The monomer–dimer gas on the simple cubic lattice with third neighbours

The infinite simple cubic lattice with third neighbours has a site at each integer (r₁,r₂,r₃). Sites that differ by (1,0,0), (0,1,0) or (0,0,1) share a bond of type 1, and those that differ by (1,−1,−1), (1,−1,1), (1,1,−1) or (1,1,1) share a bond of type 2. Dimers cover bonds, no two sharing a site, with activity 2z on type 1 and z on type 2, where z = 1/2. Bound the pressure p = lim (ln Z)/N per site.

Bounds are rounded outwards (lower ones down, upper ones up), and the gaps between them come from the printed numbers.

By Heilmann–Lieb the matching polynomial's roots are real, with squares x ≤ 4×19 = 76, as a path continues along bonds of total weight at most 19. So p is the mean of g(x) = ½ ln(1 + (1/2)x), whose derivatives alternate in sign. By Godsil, ⟨xᵏ⟩ counts closed walks of length 2k on the tree of self-avoiding paths, each outward step weighted by its activity over z.

From any site, the paths of 1, 2, … steps weigh 20, 368, 6776, 121784, and the closed walks of 2, 4, … steps 20, 20² + 6×2×18 + 8×19 = 768, 20³ + 2×20×368 + 6×2×18² + 8×19² + 6776 = 36272, then 1900120 and 105935280.
With 69 rings of 4 bonds per cell, of total weight 372, the mean first departs from that on the tree of all non-reversing paths at k = 4: 1903096 − 8×372 = 1900120.

For k = 0, 1, …, the moments mₖ = ⟨xᵏ⟩ begin 1, 20, 768, 36272, 1900120, 105935280, 6156552960, 368557751232. The means of (76 − x)xᵏ begin 56, 752, 22096, 856552, 38473840, 1894528320.

A Gauss, Radau or Lobatto rule replaces the spectrum by a few weighted nodes with the same moments up to order K, fixing none, one or both ends of x's range as nodes. The others are the roots of a polynomial that is orthogonal under the weight which vanishes at those ends. The rule integrates a Hermite interpolant of g, whose remainder has one sign, so rules with a node at 0 give lower bounds and the others upper bounds.
K = 1: Lobatto gives (14/19) g(0) + (5/19) g(76), so p ≥ 0.482.
   Gauss gives g(20), so p ≤ 1.199.
K = 2: Radau gives (23/48) g(0) + (25/48) g(192/5), so p ≥ 0.782.
   Radau gives (196/219) g(94/7) + (23/219) g(76) ≈ 0.9143 + 0.1924, so p ≤ 1.107.
K = 3: Lobatto gives 0.4001 g(0) + 0.5490 g(1381/47) + 0.05090 g(76) ≈ 0 + 0.7557 + 0.0932, so p ≥ 0.848.
   Gauss, from the roots of 23x² − 1307x + 8476, gives 0.7008 g(7.466) + 0.2992 g(49.36) ≈ 0.545 + 0.486, so p ≤ 1.031.
K = 4: Radau, from the roots of 4238x² − 317047x + 4488568, gives 0.31244 g(0) + 0.49883 g(18.97) + 0.188726 g(55.8452) ≈ 0 + 0.586 + 0.317, so p ≥ 0.903.
   Radau, from the roots of 10498x² − 489855x + 2435842, gives 0.6211 g(5.659) + 0.3518 g(41.00) + 0.02713 g(76) ≈ 0.417 + 0.540 + 0.050, so p ≤ 1.007.
K = 5: Lobatto, from the roots of x² − 64.1844x + 746.897, gives 0.2758 g(0) + 0.4708 g(15.27) + 0.2381 g(48.92) + 0.01533 g(76) ≈ 0 + 0.507 + 0.385 + 0.028, so p ≥ 0.920.
   Gauss, from the roots of 701206x³ − 65124018x² + 1462447827x − 4667854748, gives 0.5157 g(3.813) + 0.3569 g(29.14) + 0.1274 g(59.92) ≈ 0.275 + 0.490 + 0.219, so p ≤ 0.984.

Gaps are relative to the last row's midpoint, p ≈ 0.955.
K | p ≥ | p ≤ | gap/p
6 | 0.936 | 0.976 | 4.2%
7 | 0.942 | 0.968 | 2.7%
These rules and 7 exact moments took 2 s. The Mayer series begins 5 − 48 + 2267/3 − 237515/16 ≈ −14132, with growing terms. Over a range of z, K = 7 gives:
z | p ≥ | p ≤
1/8 | 0.5063 | 0.5080
1/4 | 0.7105 | 0.7184
1/2 | 0.942 | 0.968
1 | 1.193 | 1.250
2 | 1.454 | 1.558
5 | 1.808 | 1.989

The covered share of the sites is ρ = ⟨zx/(1 + zx)⟩. Its derivatives in x alternate too, and the rules without the top node are Padé approximants. These are the first few.
ρ ≤ 20z/(1 + 20z) ≤ 0.9091
ρ ≥ 100z/(5 + 192z) ≥ 0.4950
ρ ≤ (460z + 8476z²)/(23 + 1307z + 8476z²) ≤ 0.8403
ρ ≥ (84760z + 3086156z²)/(4238 + 317047z + 4488568z²) ≥ 0.6334
K = 7 gives 0.700 ≤ ρ ≤ 0.770. The Bethe approximation, which ignores rings, gives p ≈ 0.9549, and that is not excluded by the bounds.